Raising a lower bound with batches of operators: 6 electrons in 6 orbitals of aniline with its H8–N–C2–C3 dihedral at 60°

Aniline (C₆H₇N, SMILES Nc1ccccc1, with its heavy atoms numbered from the left), turned about its N–C2 bond so that the dihedral H8–N–C2–C3 is 60° (from 22°). Bond lengths in Å: N–C2, C3–C4, C5–C6, C6–C7 1.38; C2–C3 1.39; C2–C7 1.40. We keep 6 electrons in 6 localized RHF/6-31G orbitals, and freeze the other 44. Filled in the mean field: 1 = σ(N–C2), 2 = π(C2–C3–C4), 3 = π(C2–C7–C6). Empty: 4 = π*(C5–C6–C7), 5 = π*(C3–C2–C7), 6 = σ*(N–C2).

Let a_p and b_p remove an up and a down electron from orbital p, and E_pq = a_p†a_q + b_p†b_q. Then H = Σ h_pq E_pq + ½ Σ (pq|rs) (E_pq E_rs − δ_qr E_ps) is defined by these rounded integrals, with h_pq = h_qp and (pq|rs) = (qp|rs) = (rs|pq). Any others are set to zero. That can drop small repulsion integrals, apart from their mean field, which we add to h. With that and the rounding, this H is only a model of the active space. Energies are in millihartree.
h11 = −2769, h22 = −1816, h33 = −1809, h44 = −1162, h55 = −1712, h66 = −1655, h12 = 3, h13 = 4, h15 = −2, h16 = 130, h23 = −217, h24 = 51, h25 = 164, h34 = −117, h35 = 168, h45 = −2, h46 = −1, h56 = −9
(11|11) = 770, (11|22) = 279, (11|33) = 279, (11|44) = 193, (11|55) = 398, (11|66) = 704, (22|22) = 391, (22|33) = 255, (22|44) = 235, (22|55) = 345, (22|66) = 293, (33|33) = 389, (33|44) = 349, (33|55) = 345, (33|66) = 294, (44|44) = 437, (44|55) = 271, (44|66) = 203, (55|55) = 439, (55|66) = 422, (66|66) = 700
(12|12) = 6, (13|13) = 6, (15|15) = 19, (16|16) = 171, (23|23) = 29, (24|24) = 24, (25|25) = 67, (26|26) = 7, (34|34) = 70, (35|35) = 68, (36|36) = 7, (45|45) = 35, (56|56) = 26
(11|15) = 2, (11|16) = 44, (11|23) = 68, (11|24) = −16, (11|25) = −77, (11|34) = 32, (11|35) = −78, (11|45) = 15, (22|16) = −47, (22|23) = 16, (22|24) = −40, (22|25) = 35, (22|34) = 5, (22|35) = −40, (22|45) = −24, (33|16) = −46, (33|23) = 15, (33|24) = 21, (33|25) = −40, (33|34) = 34, (33|35) = 33, (33|45) = 51, (44|16) = −26, (44|23) = −24, (44|24) = 44, (44|25) = −7, (44|34) = −38, (44|35) = 44, (44|45) = 20, (55|16) = −80, (55|23) = 53, (55|24) = −21, (55|25) = −42, (55|34) = 44, (55|35) = −42, (55|45) = 21, (66|16) = 16, (66|23) = 72, (66|24) = −16, (66|25) = −83, (66|34) = 34, (66|35) = −84, (66|45) = 16
(12|13) = 6, (12|15) = −10, (12|26) = −6, (12|36) = −6, (12|56) = 11, (13|15) = −10, (13|26) = −6, (13|36) = −6, (13|56) = 12, (15|26) = 10, (15|36) = 10, (15|56) = −20, (16|23) = −18, (16|24) = 3, (16|25) = 25, (16|34) = −6, (16|35) = 25, (16|45) = −4, (23|24) = −9, (23|25) = −25, (23|34) = 20, (23|35) = −25, (23|45) = 5, (24|25) = −17, (24|34) = −17, (24|35) = 13, (24|45) = 10, (25|34) = −10, (25|35) = 21, (25|45) = −21, (26|36) = 6, (26|56) = −12, (34|35) = 19, (34|45) = 28, (35|45) = 26, (36|56) = −12

E₀ is the lowest energy of this finite-basis H for 6 electrons with total spin 0. ⟨H⟩ is linear in the moments γ_pq = ⟨E_pq⟩ and Γ(pq|rs) = ⟨E_pq E_rs⟩ − δ_qr γ_ps, the spin-free one- and two-electron reduced density matrices (RDMs). As H is real, we can take the state to be real, with γ_pq = γ_qp and Γ(pq|rs) = Γ(rs|pq) = Γ(qp|sr). Minimizing ⟨H⟩ over all values of the moments that meet a chosen set of necessary conditions is a semidefinite program, and gives a lower bound (the variational 2-RDM method, or bootstrap).

Our operators are the excitations E_pq, the triplet excitations M_pq = √6 b_p†a_q, the singlet pairs S_pq = b_q a_p + b_p a_q, the triplet pairs T_pq = √6 a_q a_p, the hole pairs S† and T†, and c_p = √2 a_p and c†. The square roots only clear fractions. Averaging a state over all directions of its spin leaves γ and Γ unchanged, so we always do so, for trial states too. Then γ and Γ determine the averages of our operators' products.

The N-representability conditions that we impose are:
- Sum rules, two for the number of electrons and one for the total spin: Σ γ_pp = 6, Σ_r Γ(pq|rr) = 5γ_pq and Σ_r Γ(pr|rq) = −γ_pq.
- Box bounds: 0 ≤ γ_pp ≤ 2, 0 ≤ Γ(pp|qq) ≤ 4, and any other γ is within ±1 and Γ within ±2.
- ⟨A†A⟩ ≥ 0 for each single operator A above.
- The square O†O has ⟨O†O⟩ ≥ 0 for every real combination O of the operators in a chosen basis, so that their moment matrix ⟨A†B⟩ is positive semidefinite. It has a block for each type of operator, and the constant 1 counts as type E. Complete blocks give the P (S, T), Q (S†, T†) and G (E, M) conditions.

This H is small enough to diagonalize, so we do that first. To make a trial state, we take the main kets of the exact lowest state, and optimize and round their amplitudes. This trial state, which we don't normalize, gives an upper bound. In its kets, pq creates the singlet pair a_p†b_q† + a_q†b_p†, and pp creates a_p†b_p†.
ψ = 500|11 22 33⟩ − 38|11 22 44⟩ − 37|11 33 55⟩ − 37|22 33 66⟩ − 30|11 22 55⟩ + 16|11 33 45⟩ − 15|11 23 44⟩ + 14|11 23 55⟩ − 13|11 33 44⟩ − 11|11 22 45⟩ − 9|11 24 35⟩ − 5|11 22 34⟩ − 5|11 25 33⟩ + 5|11 44 55⟩ + 4|11 24 33⟩ + 4|11 25 34⟩ + 4|12 33 56⟩ + 4|13 22 56⟩ − 4|22 33 55⟩ − 3|16 22 35⟩ + 3|22 44 66⟩ + 3|33 55 66⟩ − 2|16 25 33⟩ + 2|22 55 66⟩ + |16 22 34⟩
Its energy is U ≈ −8103.865, and its correlation energy, counted from its first ket, is 36. The orbitals hold 1.99, 1.98, 1.97, 0.02, 0.03 and 0.01 electrons. By the gap we mean U minus the lower bound, and by a gain or loss a rise or fall of the lower bound. We also solve with complete blocks beforehand, and use that bound and E₀ to judge our progress and decide when to stop.

We start with these operators in the basis:
Complete blocks: S†, T†
The bound is then −8668.

For a large molecule, one solve for each operator is too slow, so here we add batches of up to 7. A candidate is an operator or small group that would give its block a negative eigenvalue at the minimizer, and its square is that of the lowest eigenvector. In each round we shortlist up to 80 candidates, by cheap estimates that use ψ. Choices are made before rounding, and ties or very near ties are broken arbitrarily. Gains, losses and computed bounds follow from the rounded gaps, so a very small gain or loss shows as zero. Moments, matrix entries, weights and other diagnostics are each rounded from unrounded values, so they can disagree in the last digits, or show as zero when small. Numbers are computed in floating point unless they are called proved. Proved bounds are rounded outwards, and the windows between them come from the printed numbers, as do percentages. By the minimizer we mean the optimal moments, taken near their analytic centre if they aren't unique.

If a square averages to −v at the minimizer, forcing it up to zero should raise the bound by about kv²/2, where k is its stiffness. A new operator often gains more than that, since it allows other squares too. One extra solve gives the stiffness of every square: 1/k = gᵀ(∇²Φ)⁻¹g, where g is the gradient of that average with respect to the independent moments, and Φ = −μ Σ log det is the interior-point solver's barrier, summed over the blocks and scalar inequalities, at the central path's point with μ = gap/200.

Candidates can overlap, if they push the minimizer the same way. With C_ij = g_iᵀ(∇²Φ)⁻¹g_j, the overlap of two is C_ij/√(C_ii C_jj), and a batch's joint estimate is the maximum of w·v − wᵀCw/2 over weights w ≥ 0. We fill batches in several ways: by violation per operator, by estimate per operator, by whatever adds most to the joint estimate per operator, and by estimate within each of the two most promising blocks, if that gives a full batch that is new. To offset the factors √6, we divide the violations in blocks M, T and T† by 3 before comparing them. We then solve again for each batch and keep the best. The gains of single candidates and pairs are shown only for comparison, and the pairs are mostly those with the lowest and highest overlaps.

Round 1. The gap is 564.
The off-diagonal moments that lower the minimizer's energy most, relative to ψ, are Γ(35|66) = 0.96 (0.00 in ψ; coefficient −168 in ⟨H⟩, counting every term with this moment), Γ(33|45) = −1.49 (−0.01 in ψ; coefficient 102 in ⟨H⟩), Γ(25|66) = 0.81 (0.00 in ψ; coefficient −166 in ⟨H⟩) and Γ(35|44) = −1.06 (0.00 in ψ; coefficient 88 in ⟨H⟩).
The candidates in any of the batches:
add | lowest eigenvector of the enlarged matrix | eigenvalue −v | eigenvector's square in ψ | k | kv²/2 | gain
E35, E44 | 0.7 E44 + 0.7 E35 | −0.84 | 0.027 | 150 | 53 | 49
E45, E54, E66 | 0.6 E66 − 0.6 E54 − 0.6 E45 | −3.1 | 0.03 | 19 | 91 | 60
E56, E65 | 0.7 E56 + 0.7 E65 | −1.6 | 0.02 | 39 | 50 | 23
M45, M54 | 0.7 M54 − 0.7 M45 | −3.7 | 0.09 | 11 | 75 | 30
S44, S55 | 0.7 S44 + 0.7 S55 | −2.7 | 0.06 | 26 | 95 | 34
S55, S66 | 0.7 S66 + 0.7 S55 | −3.3 | 0.03 | 12 | 65 | 25
T34, T35 | 0.7 T34 + 0.7 T35 | −2.2 | 0.02 | 23 | 56 | 35
T36, T56 | 0.7 T56 − 0.7 T36 | −1.3 | 0.02 | 52 | 44 | 44
Some pairs of them:
one | other | overlap | gain from both
E45, E54, E66 | T36, T56 | −0.20 | 115
E56, E65 | S55, S66 | 0.95 | 25
M45, M54 | S44, S55 | 0.95 | 34
The batches:
filled by | candidates | sum of estimates | joint estimate | gain
most violated | S55, S66; E45, E54, E66; E56, E65 | 206 | 145 | 86
highest estimates | S44, S55; M45, M54; E45, E54, E66 | 261 | 138 | 66
best joint estimate | S44, S55; T34, T35; T36, T56 | 195 | 239 | 163
block E only | E45, E54, E66; E35, E44; E56, E65 | 194 | 171 | 211
We keep E35, E44, E45, E54, E56, E65 and E66.

The dual solution is a certificate: it writes ⟨H⟩ as the bound plus nonnegative terms, such as weighted squares. A term's slack is its value in ψ, so the slacks add up to the gap and show where the bound, or ψ, falls short. In a tight certificate, an operator's square can therefore have a large weight only if the operator nearly annihilates ψ. A certificate's split into squares isn't unique, so squares that we quote in different places can come from different splits.

Round 2. The gap is 353.
Slack in each block or other part of the certificate, leaving out any that rounds to zero: box bounds 2, single operators 2, E 6, S† 240, T† 103.
Terms with most slack, taking at most one from each block: the square of S34† + 0.97 S45† − 0.71 S25† + 0.47 S35† + … with weight 40 has 84; the square of T24† − 0.59 T23† − 0.56 T25† − 0.55 T45† + … with weight 32 has 55.
Off the diagonal, the energy is lowered most by Γ(25|66) = 1.15 (0.00 in ψ; coefficient −166 in ⟨H⟩), Γ(16|55) = 0.59 (0.00 in ψ; coefficient −160 in ⟨H⟩), γ34 = 0.38 (−0.02 in ψ; coefficient −234 in ⟨H⟩) and Γ(33|45) = −0.68 (−0.01 in ψ; coefficient 102 in ⟨H⟩).
The candidates in any of the batches:
add | eigenvector | −v | in ψ | k | kv²/2 | gain
E16 | 0.7 E16 + 0.6 E44 − 0.4 E54 − 0.2 E45 + … | −0.34 | 0.023 | 97 | 6 | 7
E24 | 0.7 E24 + 0.5 E56 + 0.4 E44 − 0.3 E54 + … | −0.93 | 0.016 | 31 | 13 | 40
E25 | 0.7 E25 − 0.6 E66 + 0.5 E44 − 0.1 E45 + … | −1.4 | 0.02 | 120 | 118 | 63
E26 | 0.7 E26 + 0.7 E56 + 0.2 E65 − 0.07 E54 + … | −0.75 | 0.007 | 61 | 17 | 25
E32 | 0.7 E32 + 0.5 E66 − 0.4 E44 − 0.3 E65 + … | −0.44 | 0.021 | 110 | 11 | 22
E34 | 0.7 E34 − 0.6 E56 − 0.2 E44 + 0.2 E45 + … | −1.0 | 0.02 | 13 | 7 | 25
E46 | 0.7 E46 + 0.5 E56 + 0.3 E35 + 0.3 E65 + … | −1.5 | 0.01 | 13 | 15 | 10
E52 | 0.6 E66 − 0.5 E44 − 0.5 E52 + 0.2 E54 + … | −0.92 | 0.53 | 130 | 55 | 53
E53 | 0.7 E44 − 0.5 E54 − 0.5 E66 + 0.2 E53 + … | −0.067 | 0.11 | 540 | 1 | 4
E64 | 0.7 E64 + 0.6 E65 + 0.4 E56 − 0.2 E66 + … | −1.5 | 0.02 | 11 | 12 | 8
M24, M44, M54 | 0.7 M24 − 0.6 M54 − 0.5 M44 | −2.4 | 0.03 | 27 | 78 | 78
M26, M56 | 0.7 M26 + 0.7 M56 | −1.5 | 0.02 | 34 | 38 | 35
M46, M64 | 0.7 M46 − 0.7 M64 | −4.3 | 0.05 | 0.58 | 5 | 2
S24, S44 | 0.8 S44 + 0.7 S24 | −1.0 | 0.02 | 92 | 46 | 39
S44, S66 | 0.7 S44 + 0.7 S66 | −3.1 | 0.03 | 1.3 | 6 | 2
T26, T56 | 0.7 T56 − 0.7 T26 | −1.8 | 0.02 | 43 | 70 | 45
Some pairs of them:
one | other | overlap | gain from both
E24 | M26, M56 | −0.03 | 92
E25 | E52 | 0.95 | 66
E64 | M26, M56 | −0.39 | 73
M46, M64 | S44, S66 | 1.00 | 2
The batches:
filled by | candidates | sum of estimates | joint estimate | gain
most violated | S44, S66; E46; E64; E25; E34; E24 | 171 | 141 | 176
highest estimates | E25; E52; T26, T56; M24, M44, M54 | 321 | 144 | 130
best joint estimate | E25; E32; S24, S44; E46; E16; E53 | 197 | 211 | 189
block E only | E25; E52; E26; E46; E24; E64; E32 | 241 | 154 | 168
block M only | M24, M44, M54; M26, M56; M46, M64 | 121 | 111 | 127
We keep E16, E25, E32, E46, E53, S24 and S44. The new certificate has E53 in the square of E44 − 0.93 E66 + 0.84 E16 + 0.32 E53 + …, with weight 37, and its cross terms with E53 supply 20 of the coefficient 50 of Γ(16|35) in ⟨H⟩.

Round 3. The gap is 163.8.
Off the diagonal, the energy is lowered most by γ35 = −0.15 (0.00 in ψ; coefficient 336 in ⟨H⟩), γ34 = 0.18 (−0.02 in ψ; coefficient −234 in ⟨H⟩) and Γ(16|55) = 0.25 (0.00 in ψ; coefficient −160 in ⟨H⟩).
The candidates in any of the batches:
add | eigenvector | −v | in ψ | k | kv²/2 | gain
E24 | 0.7 E24 − 0.4 E66 + 0.4 E54 + 0.2 E35 + … | −0.37 | 0.039 | 88 | 6.0 | 15.3
E34 | 0.6 E34 + 0.5 E45 − 0.4 E44 + 0.4 E54 + … | −0.49 | 0.030 | 160 | 19 | 34.8
E36 | 0.7 E36 + 0.5 E46 − 0.4 E65 − 0.1 E35 + … | −0.55 | 0.012 | 58 | 8.8 | 16.9
E42 | 0.6 E35 + 0.4 E44 − 0.4 E66 + 0.3 E42 + … | −0.18 | 0.20 | 260 | 4.2 | 9.2
E43 | 0.5 E25 + 0.4 E44 − 0.4 E43 − 0.4 E45 + … | −0.47 | 0.35 | 180 | 20 | 30.3
E55 | 0.7 E55 − 0.4 E16 + 0.3 E54 − 0.3 E44 + … | −0.43 | 0.036 | 57 | 5.3 | 16.6
E61 | 0.7 E16 + 0.6 E25 + 0.3 E44 + 0.2 E61 + … | −0.11 | 0.077 | 440 | 2.7 | 10.3
E64 | 0.7 E46 + 0.7 E64 + 0.06 E54 + 0.05 E65 + … | −1.5 | 0.02 | 2.5 | 2.8 | 2.7
M34, M66 | 0.8 M66 − 0.6 M34 | −0.56 | 0.020 | 44 | 6.9 | 10.5
M35, M44, M45 | 0.6 M45 − 0.6 M35 + 0.5 M44 | −1.2 | 0.04 | 25 | 18 | 19.0
M36, M46 | 0.7 M36 − 0.7 M46 | −0.50 | 0.018 | 47 | 5.9 | 6.6
M46, M64 | 0.7 M46 − 0.7 M64 | −4.7 | 0.05 | 0.28 | 3.1 | 2.1
S34 | 0.7 S34 − 0.7 S44 − 0.2 S24 | −0.75 | 0.013 | 100 | 28 | 38.6
S35 | 0.7 S44 + 0.7 S35 + 0.1 S24 | −0.60 | 0.023 | 35 | 6.3 | 7.0
S66 | 0.7 S66 + 0.7 S44 + 0.09 S24 | −3.2 | 0.03 | 0.62 | 3.2 | 2.2
Some pairs of them:
one | other | overlap | gain from both
E55 | E64 | −0.17 | 20.7
E64 | M46, M64 | 1.00 | 3.0
M35, M44, M45 | M36, M46 | −0.42 | 47.3
M46, M64 | S66 | 1.00 | 2.2
The batches:
filled by | candidates | sum of estimates | joint estimate | gain
most violated | S66; E64; M46, M64; S34; S35; E36 | 52.2 | 52 | 53.6
highest estimates | S34; E43; E34; E36; S35; E24; E55 | 93.4 | 80 | 108.5
best joint estimate | S34; E36; E43; E24; M35, M44, M45 | 80.8 | 96 | 87.1
block M only | M35, M44, M45; M34, M66; M36, M46 | 30.8 | 55 | 54.9
block E only | E43; E34; E36; E24; E55; E42; E61 | 66.0 | 52 | 119.3
We keep E24, E34, E36, E42, E43, E55 and E61. The new certificate has E61 in the square of E16 + 0.42 E25 + 0.31 E35 + 0.2 E61 + …, with weight 127, and its cross terms with E61 supply 49 of the coefficient 171 of Γ(16|16) in ⟨H⟩.

Round 4. The gap is 44.5.
Slack by part: box bounds 0.3, single operators 0.8, E 15.6, S† 24.8, T† 3.0.
Terms with most slack: the square of S11† + 0.4 S22† + 0.3 S23† − 0.26 S25† + … with weight 107 has 8; the square of E44 + 0.89 E25 − 0.88 E66 + 0.79 E35 + … with weight 53 has 6.
Off the diagonal, the energy is lowered most by Γ(16|16) = −0.27 (−0.15 in ψ; coefficient 171 in ⟨H⟩), Γ(15|56) = 0.25 (0.00 in ψ; coefficient −40 in ⟨H⟩) and Γ(34|34) = −0.29 (−0.15 in ψ; coefficient 70 in ⟨H⟩).
The candidates in any of the batches:
add | eigenvector | −v | in ψ | k | kv²/2 | gain
E15 | 0.7 E15 − 0.6 E65 − 0.3 E56 + 0.09 E46 + … | −0.23 | 0.013 | 170 | 4.5 | 5.8
E23 | 0.6 E23 − 0.4 E16 + 0.3 E54 + 0.3 E24 + … | −0.039 | 0.0054 | 650 | 0.5 | 1.7
E26 | 0.7 E26 − 0.6 E65 − 0.4 E56 − 0.06 E24 + … | −0.20 | 0.012 | 150 | 3.0 | 5.0
E51 | 0.9 E56 + 0.4 E46 + 0.2 E65 − 0.1 E51 + … | −0.044 | 0.056 | 760 | 0.7 | 1.4
E52 | 0.6 E25 + 0.5 E16 − 0.3 E34 + 0.2 E52 + … | −0.076 | 0.046 | 1300 | 3.8 | 5.9
E62 | 0.9 E56 + 0.4 E46 + 0.3 E65 − 0.1 E62 + … | −0.023 | 0.038 | 1400 | 0.4 | 0.7
E64 | 0.7 E46 − 0.7 E64 − 0.2 E65 + 0.1 E56 + … | −0.52 | 0.016 | 1.6 | 0.2 | 0.5
M16, M55 | 0.7 M55 + 0.7 M16 | −0.39 | 0.025 | 42 | 3.2 | 3.3
M46, M64 | 0.7 M46 + 0.7 M64 | −1.7 | 0.05 | 0.17 | 0.2 | 0.2
S34 | 0.8 S34 − 0.5 S44 − 0.3 S24 | −0.033 | 0.0065 | 950 | 0.5 | 1.3
S66 | 0.7 S66 − 0.7 S44 − 0.1 S24 | −1.1 | 0.03 | 0.40 | 0.2 | 0.8
T15, T56 | 0.8 T56 − 0.6 T15 | −0.16 | 0.034 | 120 | 1.5 | 2.1
T34, T35 | 0.8 T34 + 0.6 T35 | −0.091 | 0.014 | 250 | 1.0 | 1.9
Some pairs of them:
one | other | overlap | gain from both
E26 | S34 | −0.13 | 6.0
E62 | M46, M64 | −0.36 | 1.1
E64 | M46, M64 | 1.00 | 0.8
M46, M64 | S66 | 1.00 | 0.8
The batches:
filled by | candidates | sum of estimates | joint estimate | gain
most violated | S66; E64; M46, M64; E15; E26; E52 | 11.9 | 12 | 18.1
highest estimates | E15; E52; E26; M16, M55; T15, T56 | 16.0 | 11 | 16.9
best joint estimate | E15; E52; E26; S34; E23; T34, T35 | 13.3 | 16 | 22.7
block E only | E15; E52; E26; E51; E23; E62; E64 | 13.1 | 13 | 21.4
We keep E15, E23, E26, E52, S34, T34 and T35. To see why E25 and E52 go together, note that E25|11 33 55⟩ = E52|11 22 33⟩. These kets have amplitudes −37 and 500 in ψ, so they cancel in E25 + 0.074 E52. Its square averages to 0.0067 in ψ, against 0.018 for E25 alone. The new certificate has E52 in the square of E25 + 0.63 E16 + 0.44 E35 + 0.14 E52 + …, with weight 110, and its cross terms with E52 supply 19 of the coefficient 50 of Γ(16|25) in ⟨H⟩.

Round 5. The gap is 21.84.
Terms with most slack: the square of S11† + 0.46 S23† + 0.26 S22† + 0.26 S13† + … with weight 82 has 2.7; the square of E35 + 0.74 E44 − 0.42 E66 + 0.34 E24 + … with weight 104 has 2.5.
Off the diagonal, the energy is lowered most by Γ(16|16) = −0.23 (−0.15 in ψ; coefficient 171 in ⟨H⟩), γ25 = −0.06 (−0.02 in ψ; coefficient 328 in ⟨H⟩), γ35 = −0.027 (0.000 in ψ; coefficient 336 in ⟨H⟩) and Γ(34|34) = −0.24 (−0.15 in ψ; coefficient 70 in ⟨H⟩).
The candidates in any of the batches:
add | eigenvector | −v | in ψ | k | kv²/2 | gain
1 | 0.9 E25 + 0.3 E35 − 0.1 E24 + 0.08 + … | −0.0056 | 0.0071 | 6600 | 0.10 | 0.28
E11 | 0.8 E25 − 0.3 E44 + 0.3 E35 + 0.04 E11 + … | −0.0064 | 0.010 | 5200 | 0.11 | 0.30
E22 | 0.9 E25 + 0.3 E35 − 0.2 E34 + 0.04 E22 + … | −0.0060 | 0.0073 | 6700 | 0.12 | 0.32
E33 | 0.9 E25 + 0.4 E35 − 0.2 E66 + 0.04 E33 + … | −0.0059 | 0.0080 | 6800 | 0.12 | 0.30
E51 | 0.7 E36 + 0.6 E26 + 0.3 E46 + 0.1 E51 + … | −0.019 | 0.021 | 840 | 0.15 | 0.91
E62 | 0.6 E26 + 0.5 E15 + 0.4 E36 + 0.07 E62 + … | −0.0076 | 0.013 | 2300 | 0.07 | 0.28
E63 | 0.7 E36 + 0.5 E15 + 0.3 E26 + 0.08 E63 + … | −0.012 | 0.016 | 1600 | 0.12 | 0.49
E64 | 0.7 E64 − 0.7 E46 + 0.1 E15 + 0.09 E26 + … | −0.70 | 0.016 | 0.62 | 0.15 | 0.52
M36, M64 | 0.7 M36 + 0.7 M64 | −0.17 | 0.030 | 9.0 | 0.13 | 0.25
M46, M64 | 0.7 M46 + 0.7 M64 | −2.2 | 0.05 | 0.064 | 0.15 | 0.09
S14, S56 | 0.7 S56 + 0.7 S14 − 0.1 S44 + … | −0.087 | 0.012 | 7.2 | 0.03 | 0.01
S22 | 0.8 S34 − 0.5 S44 − 0.3 S24 − 0.016 S22 | −0.00083 | 0.0053 | 34000 | 0.01 | 0.04
S23, S33 | S44 + 0.2 S24 − 0.1 S23 − 0.1 S34 + … | −0.067 | 0.020 | 470 | 1.1 | 2.26
S33 | 0.9 S44 − 0.2 S34 + 0.2 S24 + 0.1 S33 | −0.036 | 0.017 | 670 | 0.43 | 1.12
S35 | 0.7 S35 + 0.7 S34 − 0.2 S44 + 0.05 S24 | −0.0036 | 0.0035 | 1300 | 0.01 | 0.05
S45 | 0.8 S34 − 0.4 S44 − 0.4 S24 + 0.3 S45 | −0.0023 | 0.0039 | 2100 | 0.01 | 0.03
S66 | 0.7 S66 − 0.7 S44 + 0.07 S24 − 0.06 S34 | −1.5 | 0.03 | 0.15 | 0.17 | 0.57
Some pairs of them:
one | other | overlap | gain from both
1 | S23, S33 | 0.03 | 2.44
E64 | S66 | 1.00 | 0.62
M36, M64 | S66 | −0.39 | 0.57
M46, M64 | S66 | 1.00 | 0.57
The batches:
filled by | candidates | sum of estimates | joint estimate | gain
most violated | S66; E64; M46, M64; S14, S56; S33 | 0.93 | 0.54 | 1.63
highest estimates | S23, S33; S66; E51; E64; E22; E33 | 1.81 | 1.6 | 5.26
best joint estimate | S23, S33; S45; S66; E62; M36, M64 | 1.48 | 2.0 | 3.63
block S only | S23, S33; S66; S14, S56; S22; S35 | 1.32 | 1.3 | 3.40
block E only | E51; E64; E22; E33; E63; E11; 1 | 0.87 | 0.48 | 8.37
We keep the constant, E11, E22, E33, E51, E63 and E64. The new certificate has E11 in the square of E44 + 0.82 E33 + 0.21 E11 − 3.25 + …, with weight 313.

Round 6. The gap is 13.47.
Slack by part: single operators 1.4, E 7.1, S† 3.3, T 0.5, T† 1.2.
Off the diagonal, the energy is lowered most by Γ(16|16) = −0.175 (−0.146 in ψ; coefficient 171 in ⟨H⟩), Γ(34|34) = −0.19 (−0.15 in ψ; coefficient 70 in ⟨H⟩), Γ(25|25) = −0.19 (−0.15 in ψ; coefficient 67 in ⟨H⟩) and Γ(24|34) = 0.14 (0.06 in ψ; coefficient −34 in ⟨H⟩).
The candidates in any of the batches:
add | eigenvector | −v | in ψ | k | kv²/2 | gain
E12 | 0.6 E12 + 0.4 E65 − 0.4 E36 − 0.4 E15 + … | −0.0050 | 0.0088 | 1500 | 0.02 | 0.05
E13 | 0.7 E13 + 0.4 E65 + 0.4 E56 + 0.4 E36 + … | −0.0068 | 0.0092 | 1100 | 0.03 | 0.07
E14 | 0.7 E14 − 0.6 E46 + 0.2 E45 + 0.1 E56 + … | −0.031 | 0.0064 | 19 | 0.01 | 0.02
E21 | 0.7 E56 + 0.4 E21 + 0.3 E46 − 0.3 E26 + … | −0.0052 | 0.010 | 1800 | 0.02 | 0.09
E31 | 0.8 E56 + 0.4 E31 + 0.3 E65 − 0.2 E36 + … | −0.0046 | 0.011 | 2500 | 0.03 | 0.10
E41 | 0.8 E36 + 0.3 E56 − 0.3 E26 + 0.013 E41 + … | −0.00033 | 0.0054 | 5900 | <0.01 | 0.00
E62 | 0.8 E15 + 0.5 E36 + 0.3 E26 + 0.06 E62 + … | −0.0068 | 0.013 | 7100 | 0.16 | 0.32
M11, M66 | 0.9 M11 + 0.4 M66 | −0.0041 | 0.0019 | 28000 | 0.24 | 0.46
M14, M46 | 0.7 M46 + 0.7 M14 | −0.10 | 0.020 | 2.0 | 0.01 | 0.00
M16, M61 | M16 − 0.09 M61 | −0.0091 | 0.0024 | 4400 | 0.18 | 0.40
M23, M32, M33 | 0.7 M33 − 0.5 M23 − 0.5 M32 | −0.024 | 0.019 | 670 | 0.19 | 0.41
S16 | 0.8 S16 − 0.6 S44 − 0.08 S24 + 0.07 S34 | −0.058 | 0.013 | 4.9 | 0.01 | 0.00
S66 | 0.7 S66 + 0.5 S44 − 0.5 S34 + 0.1 S24 | −0.0087 | 0.018 | 52 | <0.01 | 0.00
T24 | 0.7 T34 + 0.6 T35 − 0.4 T24 | −0.0049 | 0.013 | 4200 | 0.05 | 0.13
Some pairs of them:
one | other | overlap | gain from both
E12 | E14 | 0.41 | 0.08
E14 | M14, M46 | 0.96 | 0.02
E62 | M16, M61 | −0.19 | 0.86
M14, M46 | S16 | 1.00 | 0.00
The batches:
filled by | candidates | sum of estimates | joint estimate | gain
most violated | S16; E14; M14, M46; S66; E13; E62 | 0.22 | 0.18 | 0.40
highest estimates | E62; M11, M66; M16, M61; T24; E31 | 0.66 | 0.55 | 1.18
best joint estimate | E62; M11, M66; M23, M32, M33; E13 | 0.62 | 0.61 | 1.45
block M only | M11, M66; M16, M61; M23, M32, M33 | 0.61 | 0.44 | 1.23
block E only | E62; E31; E13; E21; E12; E14; E41 | 0.27 | 0.22 | 0.61
We keep E13, E62, M11, M23, M32, M33 and M66.

Round 7. The gap is 12.02.
Terms with most slack: the square of E44 − 0.65 E34 + 0.54 E35 − 1.65 + … with weight 110 has 2.1; the square of T15† + 0.36 T26† + 0.28 T36† − 0.1 T13† + … with weight 25 has 0.8.
The candidates in any of the batches:
add | eigenvector | −v | in ψ | k | kv²/2 | gain
E12 | 0.6 E12 + 0.5 E65 + 0.5 E13 + 0.2 E56 + … | −0.0089 | 0.0094 | 2900 | 0.11 | 0.25
E14 | 0.7 E14 − 0.6 E56 − 0.3 E65 − 0.2 E46 + … | −0.017 | 0.0085 | 28 | <0.01 | 0.02
E21 | 0.8 E56 + 0.4 E21 + 0.2 E23 + 0.2 E46 + … | −0.0064 | 0.011 | 2300 | 0.05 | 0.10
M22 | 0.6 M22 − 0.5 M66 + 0.4 M23 + 0.4 M32 + … | −0.011 | 0.014 | 1100 | 0.07 | 0.15
M25, M35, M52, M53 | 0.7 M25 + 0.5 M35 + 0.3 M23 + 0.3 M32 + … | −0.016 | 0.018 | 930 | 0.12 | 0.25
M45 | 0.7 M66 − 0.5 M45 − 0.4 M33 + 0.3 M11 + … | −0.0066 | 0.025 | 1100 | 0.02 | 0.17
M46, M64 | 0.8 M46 − 0.5 M64 + … | −0.039 | 0.044 | 19 | 0.01 | 0.01
M54 | 0.7 M66 − 0.6 M54 − 0.3 M33 + 0.2 M11 + … | −0.0084 | 0.024 | 1000 | 0.04 | 0.19
S11, S66 | 0.8 S66 + 0.5 S44 − 0.2 S34 + 0.1 S24 + … | −0.036 | 0.0078 | 48 | 0.03 | 0.24
S16 | 0.9 S16 − 0.4 S44 − 0.09 S24 + … | −0.0034 | 0.0053 | 38 | <0.01 | 0.00
S22, S33, S55 | 0.7 S55 + 0.7 S44 + 0.1 S33 + 0.08 S22 + … | −0.055 | 0.0021 | 130 | 0.20 | 0.58
S33, S55, S66 | 0.7 S44 + 0.5 S66 + 0.5 S55 + 0.1 S24 + … | −0.061 | 0.020 | 49 | 0.09 | 0.16
S36 | 0.9 S36 − 0.3 S34 + 0.1 S24 + 0.09 S44 | −0.00055 | 0.010 | 1300 | <0.01 | 0.00
T25 | 0.7 T34 + 0.6 T35 + 0.4 T25 | −0.0039 | 0.0088 | 4400 | 0.03 | 0.12
Some pairs of them:
one | other | overlap | gain from both
E14 | S16 | −0.26 | 0.02
M45 | S22, S33, S55 | 0.37 | 0.62
M46, M64 | S11, S66 | 0.97 | 0.24
M46, M64 | S33, S55, S66 | 0.85 | 0.16
The batches:
filled by | candidates | sum of estimates | joint estimate | gain
most violated | S33, S55, S66; E14; E12; M46, M64 | 0.21 | 0.20 | 0.42
highest estimates | E12; M22; S22, S33, S55; E21; M54 | 0.47 | 0.38 | 1.04
best joint estimate | E12; M22; S22, S33, S55; T25; E14 | 0.41 | 0.41 | 0.98
block S only | S22, S33, S55; S11, S66; S16; S36 | 0.23 | 0.22 | 0.89
block M only | M22; M54; M25, M35, M52, M53; M45 | 0.25 | 0.14 | 0.55
We keep E12, E21, M22, M54, S22, S33 and S55. Since E21 puts an electron into the nearly full π(C2–C3–C4), it nearly annihilates ψ, and its square averages to only 0.023 there. The new certificate has E21 in the square of E13 + 0.94 E12 − 0.3 E21 − 0.59 + …, with weight 21.

Round 8. The gap is 10.98.
The candidates in any of the batches:
add | eigenvector | −v | in ψ | k | kv²/2 | gain
E14 | 0.7 E14 + 0.5 E46 + 0.4 E64 + 0.2 E65 + … | −0.019 | 0.0078 | 67 | 0.01 | 0.01
M14, M46 | 0.8 M46 − 0.6 M14 + 0.1 M54 + 0.07 M66 + … | −0.030 | 0.023 | 9.1 | <0.01 | 0.00
M16, M25, M52, M61 | 0.8 M16 + 0.4 M25 + 0.2 M54 − 0.1 M23 + … | −0.035 | 0.014 | 350 | 0.21 | 0.76
M44 | 0.7 M11 − 0.6 M44 − 0.3 M66 − 0.2 M22 + … | −0.0046 | 0.010 | 1300 | 0.01 | 0.05
M45 | 0.7 M54 + 0.5 M45 − 0.3 M66 + 0.3 M22 + … | −0.0043 | 0.019 | 340 | <0.01 | 0.01
M55 | 0.8 M11 + 0.5 M33 + 0.4 M55 + 0.1 M54 + … | −0.0020 | 0.0058 | 4600 | 0.01 | 0.05
S11, S66 | 0.8 S66 + 0.4 S24 + 0.3 S44 − 0.3 S34 + … | −0.032 | 0.0025 | 96 | 0.05 | 0.23
S16 | 0.7 S16 + 0.6 S44 + 0.3 S55 − 0.1 S34 + … | −0.025 | 0.0018 | 24 | 0.01 | 0.00
S23 | 0.9 S44 − 0.4 S55 − 0.3 S34 − 0.1 S23 + … | −0.010 | 0.010 | 970 | 0.05 | 0.14
S25 | 0.6 S44 + 0.5 S25 + 0.5 S55 − 0.5 S34 + … | −0.0019 | 0.0012 | 1700 | <0.01 | 0.02
S36 | 0.7 S36 − 0.6 S34 + 0.2 S24 + 0.2 S44 + … | −0.0025 | 0.0069 | 570 | <0.01 | 0.00
S45 | 0.7 S44 + 0.6 S45 + 0.4 S55 − 0.2 S34 + … | −0.0019 | 0.0044 | 1400 | <0.01 | 0.01
S66 | 0.6 S66 + 0.5 S24 − 0.4 S34 + 0.4 S44 + … | −0.018 | 0.010 | 100 | 0.02 | 0.00
Some pairs of them:
one | other | overlap | gain from both
M14, M46 | S16 | 0.99 | 0.00
M14, M46 | S23 | 0.02 | 0.14
M44 | M55 | 0.94 | 0.05
M45 | S45 | −0.49 | 0.05
The batches:
filled by | candidates | sum of estimates | joint estimate | gain
most violated | S16; E14; S66; S23; M14, M46; S36 | 0.09 | 0.08 | 0.22
highest estimates | M16, M25, M52, M61; S23; S11, S66 | 0.31 | 0.31 | 1.25
best joint estimate | M16, M25, M52, M61; S23; M44; S66 | 0.29 | 0.31 | 1.07
block M only | M16, M25, M52, M61; M44; M55; M45 | 0.23 | 0.22 | 0.84
block S only | S23; S11, S66; S16; S25; S45; S36 | 0.11 | 0.12 | 0.54
We keep M16, M25, M52, M61, S11, S23 and S66. Note that M16|22 33 66⟩ = −M61|11 22 33⟩. These kets have amplitudes −37 and 500 in ψ, so they cancel in M16 − 0.074 M61. Its square averages to 0.0011 in ψ, against 0.033 for M16 alone. The new certificate has M61 in the square of M16 − 0.14 M11 + 0.1 M25 − 0.08 M61 + …, with weight 107, and its cross terms with M61 supply 53 of the coefficient 171 of Γ(16|16) in ⟨H⟩.

With 56 operators added, the bound is −8113.60 and the gap is 9.73. We stop here to keep the program small.

To judge what completing one block would gain, we can add up kv²/2 over the negative eigenvectors that it would have at the last minimizer:
block | lowest eigenvalue | Σ kv²/2 | gain
E | −0.0085 | <0.01 | 0.03
M | −0.16 | 1.9 | 5.59
S | −0.022 | 0.10 | 0.42
T | −0.0027 | 0.01 | 0.07
Completing every block, which gives all of P, Q and G, would leave a gap of 3.34. Adding the T1 and T2 conditions as well, ⟨O†O + OO†⟩ ≥ 0 for every cubic O, would leave 0.431.

Call an orbital full if it holds over 1.5 electrons in ψ, empty if under 0.5, and otherwise half-full. This is what the bound loses when a whole class of operators is taken out of the basis, leaving aside the constant and any linear operators:
block | takes electrons from | puts them into | operators | loss
E | full | full | 8 | 8.75
E | empty | full | 8 | 128.2
E | full | empty | 8 | 43.7
E | empty | empty | 9 | 332
M | full | full | 5 | 0.30
M | empty | full | 2 | 0.76
M | full | empty | 2 | 0.76
M | empty | empty | 2 | 0.07
S | full, full | – | 4 | 0.83
S | empty, full | – | 2 | 0.16
S | empty, empty | – | 3 | 0.83
S† | – | full, full | 6 | 12.61
S† | – | empty, full | 9 | 2.89
S† | – | empty, empty | 6 | 3.37
T | empty, full | – | 2 | 0.00
T† | – | full, full | 3 | 0.00
T† | – | empty, full | 9 | 0.54
T† | – | empty, empty | 3 | 0.02

The sum-of-squares certificate for the conditions that we chose, rounded to rational numbers and verified in exact arithmetic, proves E₀ ≥ −8113.60. These are some of its main squares:
weight | operator | slack
550 | E16 − 0.16 E55 − 0.11 E22 + 0.45 + … | 0.3
395 | E44 + 0.92 E33 + 0.77 E22 − 3.42 + … | 0.4
129 | E35 − 0.32 E55 + 0.28 E24 + 0.63 + … | 0.6
107 | M16 − 0.14 M11 + 0.1 M25 − 0.08 M61 + … | 0.2
74 | S22† + 0.37 S25† − 0.19 S24† − 0.13 S35† + … | 0.5
63 | S33† − 0.3 S23† + 0.13 S24† − 0.13 S34† + … | 0.4
Since E16 takes an electron from the nearly empty σ*(N–C2), it nearly annihilates ψ, and its square averages to only 0.012 there.

With the trial state, we have proved −8113.60 ≤ E₀ ≤ −8103.86, a window of 9.74, or 27% of ψ's correlation energy. Our earlier diagonalization gave E₀ ≈ −8104.28, so the lower bound is off by 9.32 and the upper by 0.42.